A parabolic quantum dot with Rashba coupling in a magnetic field

An electron in the continuum plane has H = ½π² + 1.125r² + 2(σ_xπ_y − σ_yπ_x) + ½σ_z, with π = p + 2(−y, x) for a field B = 4, Pauli matrices σ and ħ = m = e = 1. Enclose E, the second level with J = L_z + σ_z/2 = 1/2.

Bounds, including intermediate ones, are rounded outwards (lower ones down, upper ones up). Relative gaps and percentages come from the printed numbers.

The Fock–Darwin frequencies are Ω = √(2.25 + 4) = 2.5 and Ω ± B/2 = 4.5 and 0.5. With n₊ and n₋ circular quanta, L_z = n₊ − n₋ and the energy is 2.5 + 4.5n₊ + ½n₋ + ½σ_z. The coupling raises n₊ while turning ↑ to ↓, with the squared element (2·4.5)²(n₊ + 1)/2.5 = 32.4(n₊ + 1), and raises n₋ while turning ↓ to ↑, with 0.4(n₋ + 1). The sector is a chain with energies aᵢ and bonds bᵢ from i to i + 1:
i | n₊, n₋, spin | aᵢ | bᵢ²
0 | 0, 0, ↑ | 3 | 32.4
1 | 1, 0, ↓ | 6.5 | 0.4
2 | 1, 1, ↑ | 8 | 64.8
3 | 2, 1, ↓ | 11.5 | 0.8
4 | 2, 2, ↑ | 13 | 97.2
5 | 3, 2, ↓ | 16.5 | 1.2
6 | 3, 3, ↑ | 18 | 129.6
7 | 4, 3, ↓ | 21.5 | 1.6
8 | 4, 4, ↑ | 23 | 162
9 | 5, 4, ↓ | 26.5 | 2

Cutting the chain gives upper bounds. For lower bounds, Cauchy–Schwarz trades each bond b of the tail for shifts −w and −b²/w of its two sites. If the tail then stays above ε, there are at most as many levels below ε as negative pivots dᵢ = aᵢ − ε − bᵢ²/dᵢ₊₁.

Keep 4 sites, with w alternating between 0.17 and 6.6 from b₃ on. Site 4 becomes 13 − 6.6 − 0.8/0.17 ≥ 1.694, and site 5 becomes 16.5 − 0.17 − 97.2/6.6 ≥ 1.602. Every two sites these rise by 2.6 and 0.091. At ε = 1.459:
  d₃ = 10.041 − 0.17 ≈ 9.871
  d₂ = 6.541 − 64.8/9.871 ≈ −0.02368
  d₁ = 5.041 + 0.4/0.02368 ≈ 21.93
  d₀ = 1.541 − 32.4/21.93 ≈ 0.064
With one negative pivot, E ≥ 1.459. The plain cut at ε = 1.527 has
  d₃ = 9.973
  d₂ = 6.473 − 64.8/9.973 ≈ −0.02454
  d₁ = 4.973 + 0.4/0.02454 ≈ 21.27
  d₀ = 1.473 − 32.4/21.27 ≈ −0.050
With two negative pivots, E ≤ 1.527.

Keep 8 sites, with w alternating between 0.11 and 6.5 from b₇ on. Site 8 becomes 23 − 6.5 − 1.6/0.11 ≥ 1.9545454, and site 9 becomes 26.5 − 0.11 − 162/6.5 ≥ 1.4669230. Every two sites these rise by 1.4 and 0.015. At ε = 1.4639801:
  d₇ = 20.0360199 − 0.11 ≈ 19.9260199
  d₆ = 16.5360199 − 129.6/19.9260199 ≈ 10.03196135
  d₅ = 15.0360199 − 1.2/10.03196135 ≈ 14.916402214
  d₄ = 11.5360199 − 97.2/14.916402214 ≈ 5.019703257
  d₃ = 10.0360199 − 0.8/5.019703257 ≈ 9.8766479294
  d₂ = 6.5360199 − 64.8/9.8766479294 ≈ −0.0249105354
  d₁ = 5.0360199 + 0.4/0.0249105354 ≈ 21.0934829
  d₀ = 1.5360199 − 32.4/21.0934829 ≈ 0.00000045
With one negative pivot, E ≥ 1.4639801. The plain cut at ε = 1.4639824 has
  d₇ = 20.0360176
  d₆ = 16.5360176 − 129.6/20.0360176 ≈ 10.0676663
  d₅ = 15.0360176 − 1.2/10.0676663 ≈ 14.91682414
  d₄ = 11.5360176 − 97.2/14.91682414 ≈ 5.01988527
  d₃ = 10.0360176 − 0.8/5.01988527 ≈ 9.876651408
  d₂ = 6.5360176 − 64.8/9.876651408 ≈ −0.0249105246
  d₁ = 5.0360176 + 0.4/0.0249105246 ≈ 21.0934875
  d₀ = 1.5360176 − 32.4/21.0934875 ≈ −0.0000015
With two negative pivots, E ≤ 1.4639824.

In exact arithmetic, with gaps relative to the oscillator energy 2.5:
sites | first w | lower | upper | relative gap | seconds
2 | 0.78 | 0.8 | 10.8 | 4.0 | 0.03
3 | 6.6 | 1.3 | 8.1 | 2.7 | 0.04
4 | 0.17 | 1.459 | 1.527 | 0.027 | 0.04
5 | 6.6 | 1.462 | 1.500 | 0.015 | 0.04
6 | 0.13 | 1.46392 | 1.46462 | 2.8e-4 | 0.04
8 | 0.11 | 1.4639801 | 1.4639824 | 9.2e-7 | 0.04
10 | 0.1 | 1.4639801809 | 1.4639801848 | 1.6e-9 | 0.04

The eigenstate's weights on sites 0 to 7 are about 0.0124, 9.0e-4, 0.5822, 0.3867, 0.0123, 0.0054, 6.4e-5 and 2.1e-5 (uncertified). They give ⟨σ_z⟩ ≈ 0.214. Second-order perturbation theory from site 1 gives 6.5 + 32.4/3.5 − 0.4/1.5 ≈ 15.490, which is above the best upper bound by 561% of 2.5.

The lowest level at six values of J:
J | without the coupling | lower | upper
3/2 | 7.5 | 0.98061 | 0.98062
1/2 | 3 | −1.23954 | −1.23953
−1/2 | 2 | −0.86166 | −0.86165
−3/2 | 2.5 | −0.47504 | −0.47503
−5/2 | 3 | −0.08134 | −0.08133
−7/2 | 3.5 | 0.31824 | 0.31825
Of these, J = 1/2 is the lowest.